Be³⁺ in a cavity of radius 4 and in an electric field of 0.1, m = 2: finding a lower bound with a short, complete proof

An electron moves at distance r from a nucleus of charge 4 fixed at the origin. An electric field of 0.1 is parallel to z. A hard wall confines it to r ≤ 4. E is the lowest level with angular momentum 2 about the z axis. In atomic units
  H = −∇²/2 + V, with V = z/10 − 4/r.
A large variational calculation gives a computed E, which guides the searches but is not used in the proofs. The task is to prove a lower bound without a basis set, and to find an upper bound.

The configurations are |z| ≤ r with r ≤ 4. The lowest state is unique and has no nodes beyond those that its symmetry forces, so it is χ times a function of r and z, where χ = (x + iy)². As ∇²χ = 0, ∇²(χf) = χΔf, where Δf = ∇²f + 2∇χ·∇f/χ. Then
  |∇r|² = 1, |∇z|² = 1, ∇r·∇z = z/r, Δr = 6/r, Δz = 0.

The local energy of φ = χ exp(−S) is
  W = Hφ/φ = V + ΔS/2 − |∇S|²/2.
For any state ψ of this form, integration by parts gives ⟨ψ|H − W|ψ⟩ = ∫|∇ψ − ψ∇φ/φ|²/2 ≥ 0, so E ≥ inf W (Barta's inequality). Here S must be finite inside the region. It may have cusps, but no kink across a surface, which would add a delta function to W. To be checked by hand, the proof must be short, so allow at most 20 terms in the numerator of W minus a constant, as one fraction in r and z. Limits are for ε → 0⁺. Proved bounds are rounded outwards.

A beam search adds simple terms to S one at a time, within that limit, with constants sized from the variational calculation. At each step it keeps up to three forms of S, judged by their gap to the computed E and the length of the numerator, and in all it tries about 25. The steps below retrace the start of the winning form, and show in hindsight that all but the last fall short of the final bound. Each new term is compared with others that are picked afterwards, from those that do clearly worse, or from the best few of those that are too long for the search.

Start with S = αr + βz + γ ln(4 − r), for which
  W = (3α − 4)/r − β²/2 + z/10 − 3γ/(r(4 − r)) − γ/(2(4 − r)²) − (α − γ/(4 − r))²/2 − βz(α − γ/(4 − r))/r.
A search over simple configurations finds a few that bound inf W from above.
  At r = 1, z = 1 (along +z), W is W₁ = −α²/2 − αβ + αγ/3 − β²/2 + βγ/3 − γ²/18 + 3α − 19γ/18 − 39/10.
  At r = 3, z = −2 (at 132° to +z), W is W₂ = −α²/2 + 2αβ/3 + αγ − β²/2 − 2βγ/3 − γ²/2 + α − 3γ/2 − 23/15.
So inf W ≤ 3W₁/8 + 5W₂/8 = −α²/2 + αβ/24 + 3αγ/4 − β²/2 − 7βγ/24 − γ²/3 + 7α/4 − 4γ/3 − 581/240, which is concave. Whatever the coefficients, that is at most −0.865.

Some candidates for a term δf, with all the coefficients optimized (computed):
  f | terms in the numerator | best δ | inf W
  r²/(5 + r) | 16 | −0.69 | −0.851
  z²/r | 18 | −0.014 | −0.859
  z/(2 + r²) | 31 | −0.15 | −0.853
  r² − z² | 14 | 0.00091 | −0.877
  r² | 10 | −0.049 | −0.848
  z/(2 + r) | 21 | −0.20 | −0.854
Another candidate within the limit, r³, does better at this step. But the winning form has f = r², for which Δf = 14, so that S = αr + βz + γ ln(4 − r) + δr².
The winning form has one more term, r² − z², which raises inf W to about −0.817 (computed). But no short proof is found beyond this step, so stop here.
This step's optimum has α ≈ 1.21, β ≈ 0.133, γ ≈ −0.952 and δ ≈ −0.0494. To leave room to round the coefficients, aim for E ≥ −0.85. No short proof of that is found, so settle for E ≥ −0.86. The best bound proved along the way is E ≥ −0.824, with S = 29r/25 + 3z/25 − 24 ln(4 − r)/25 − r²/20 + (r² − z²)/100, but its proof is not short enough to check by hand.

Round the coefficients to fractions one at a time, optimizing the rest again. Repeat with larger denominators, and keep the shortest proof found. With S = 73r/60 + 2z/15 − 19 ln(4 − r)/20 − r²/20,
  ∂S/∂r = 73/60 − r/10 + 19/(20(4 − r)) = (349 − 97r + 6r²)/(60(4 − r))
  ∂S/∂z = 2/15
  ΔS = 73/(10r) − 7/10 + 57/(10r(4 − r)) + 19/(20(4 − r)²)
Multiply W + 0.86 by D = 7200r(4 − r)², which is positive, one part at a time:
  D(V + 0.86) = −460800 + 329472r − 78336r² + 11520rz + 6192r³ − 5760r²z + 720r³z
  DΔS/2 = 502560 − 267660r + 46440r² − 2520r³
  D|∇S|²/2 = r(349 − 97r + 6r²)² + 16z(349 − 97r + 6r²)(4 − r) + 64r(4 − r)²
    = 122825r + 22336z − 68218r² − 11792rz + 13661r³ + 1936r²z − 1164r⁴ − 96r³z + 36r⁵
  N = D(W + 0.86) = 41760 − 61013r − 22336z + 36322r² + 23312rz − 9989r³ − 7696r²z + 1164r⁴ + 816r³z − 36r⁵
Put r = 4 − 4v and z = −4 + 4v + 8w − 8vw, with 0 ≤ v ≤ 1 and 0 ≤ w ≤ 1. Then
  N = 684 + 6612v − 66208v² − 29184vw + 159040v³ + 297472v²w − 95232v⁴ − 686080v³w + 36864v⁵ + 417792v⁴w
    = 4(1 − w)N₁ + 36wN₂
  N₁ = 171 + 1653v − 16552v² + 39760v³ − 23808v⁴ + 9216v⁵
    Its terms come closest to cancelling near v = 0.32, so try simple squares, including some that are small there, and choose among them by linear programming:
    = 150(1 + 18v)(1 − 3v)²(1 − v) + 21 + 3v + 98v² + 610v³ + 492v⁴ + 9216v⁵
  N₂ = 19 − 627v + 6424v² − 14640v³ + 8960v⁴ + 1024v⁵
    Its terms come closest to cancelling near v = 0.67, so try simple squares, including some that are small there, and choose among them by linear programming:
    = 19(2 − 33v + 45v²)²/4 + 30v²(2 − 3v)²(3 + 4v) + 2v²(1 − v²)(15 + 28v) + 25v²/4 + 23v³/2 + 5v⁴/4
In the final forms, every term is a product of squares and of factors that are nonnegative in the allowed ranges, so W ≥ −0.86 everywhere, and E ≥ −0.86.

For an upper bound, try ψ = χP, with P equal to (4 − r) times a polynomial. With the parameters optimized (computed), a constant polynomial gives −0.3750. Add up to three more terms, one at a time, for as long as each closes at least 5% of the gap to the computed E and leaves the working short.
For the first of them, eight candidates are tried. The best, and a few of those that do clearly worse, would give:
  r: −0.6913
  r²z: −0.3820
  rz: −0.3854
  r²: −0.6426
Keep r.
The other seven are tried for the next term, and are listed in the same way:
  rz: −0.6956
  r²: −0.7698
  r³: −0.7602
  rz²: −0.6923
Keep r².
The other six are tried for the next term, and are listed in the same way:
  rz: −0.7729
  z: −0.7748
  r²z: −0.7718
  rz²: −0.7698
  r³: −0.7851
Keep r³.

Take S = 0 and P = (106 − 78r + 21r² − 2r³)(4 − r). By the variational principle E ≤ ⟨WP² + |∇P|²/2⟩/⟨P²⟩, where ⟨X⟩ is the mean of X with weight |χ|². Here
  W = V + ΔS/2 − |∇S|²/2 = z/10 − 4/r
  P² = 179776 − 354464r + 312100r² − 160024r³ + 52184r⁴ − 11068r⁵ + 1489r⁶ − 116r⁷ + 4r⁸
  |∇P|²/2 = (418 − 324r + 87r² − 8r³)²/2
Averaged over directions with weight |χ|², z → 0. The radial integral has the weight r⁶, with r from 0 to 4. Every integrand is then a polynomial.
With the exact means, ⟨P²⟩ = 6928/117 and ⟨WP² + |∇P|²/2⟩ ≈ −46.454, which proves E ≤ −0.7845.

Together, −0.86 ≤ E ≤ −0.7845, a window of 0.0755.